Four charged spinless bosons on a sphere

Four charged spinless bosons move on a continuous sphere of radius R = 0.2 bohr. In units of R and ħ²/mR², and with angular momenta l, H = Σ½lᵢ² + ΣV over six pairs, with V = 0.2/r along the chord r. E is the lowest level of symmetry Sᵉ.

Bounds are rounded outwards (lower ones down, upper ones up); a tiny safety margin can shift even round values. Gaps come from the printed numbers.

Shells l = 0, 1, 2, 3, … have energies 0, 1, 3, 6, … This symmetry first occurs in the configuration s⁴, and has 1, 1, 1, 1, 1, 2, 2, … multiplets at kinetic energies 0, 2, 4, 5, 6, 8, 9, … So r ≤ 2 gives E ≥ 0 + 6 × 0.1 = 0.6.

In Legendre polynomials 1/r = ΣPₖ and r = 4/3 − (4/5)P₁ − (4/21)P₂ − … By exchange symmetry and angular momentum J, that state and the first of some other symmetries have these numbers of pairs.
pair | J | ⟨1/r⟩ = ⟨P₀⟩ + ⟨P₁⟩ + … | ⟨r⟩ | Sᵉ | P° | Dᵉ | F°
s², symmetric | 0 | 1 | 4/3 | 6 | 3 | 1 | 0
sp, symmetric | 1 | 1 + 1/3 = 4/3 | 16/15 | 0 | 3 | 4 | 3
p², symmetric | 2 | 1 + 0 + 1/25 = 26/25 | 232/175 | 0 | 0 | 1 | 3
For Sᵉ, first order is 0 + 0.2 × (6.0000), so E ≤ 1.201. Bazley's V ≥ Π(ΠV⁻¹Π)⁻¹Π, with Π projecting on this configuration, puts 1/⟨r⟩ for ⟨1/r⟩, giving 0 + 0.2 × (4.5000) ≈ 0.900. The untouched levels start at 2, so E ≥ 0.899.

Projecting V + c on all products under a kinetic cut leaves the others above cut − 6c. For example 1/(V + 5.1) ≈ 0.189 − 0.00634P₁ − 0.00579P₂ − 0.00535P₃ − … Against Rayleigh–Ritz there, relative to the Coulomb shift 1.16:
cut | multiplets | c | lower | upper | gap | time
4 | 2 | 0.4 | 1.068 | 1.167 | 8.5% | 6 ms
8 | 5 | 1.1 | 1.108 | 1.160 | 4.5% | 20 ms
14 | 14 | 2.1 | 1.124 | 1.158 | 2.9% | 70 ms
22 | 29 | 3.4 | 1.133 | 1.157 | 2.1% | 0.21 s
32 | 59 | 5.1 | 1.138 | 1.156 | 1.6% | 1.6 s
At the last cut c = 0 would give 1.108. Altogether 1.138 ≤ E ≤ 1.156. In the trial state's main configurations, the projected (and trial) state has weight 0.986 (0.985) in s⁴ and 0.012 (0.014) in s²p², and its pairs average P₁ ≈ −0.050 (−0.052), P₂ ≈ −0.010 (−0.010) and P₃ ≈ −0.003 (−0.004).

The same method encloses those other symmetries' lowest levels.
symmetry | first in | first order | lowest level | against E
P° | s³p | 1 + 0.2 × (3.0000 + 4.0000) ≈ 2.400 | [2.308, 2.340] | 1.152 to 1.202 above
Dᵉ | s²p² | 2 + 0.2 × (1.0000 + 5.3333 + 1.0400) ≈ 3.475 | [3.354, 3.389] | 2.198 to 2.251 above
F° | sp³ | 3 + 0.2 × (4.0000 + 3.1200) ≈ 4.424 | [4.302, 4.333] | 3.146 to 3.195 above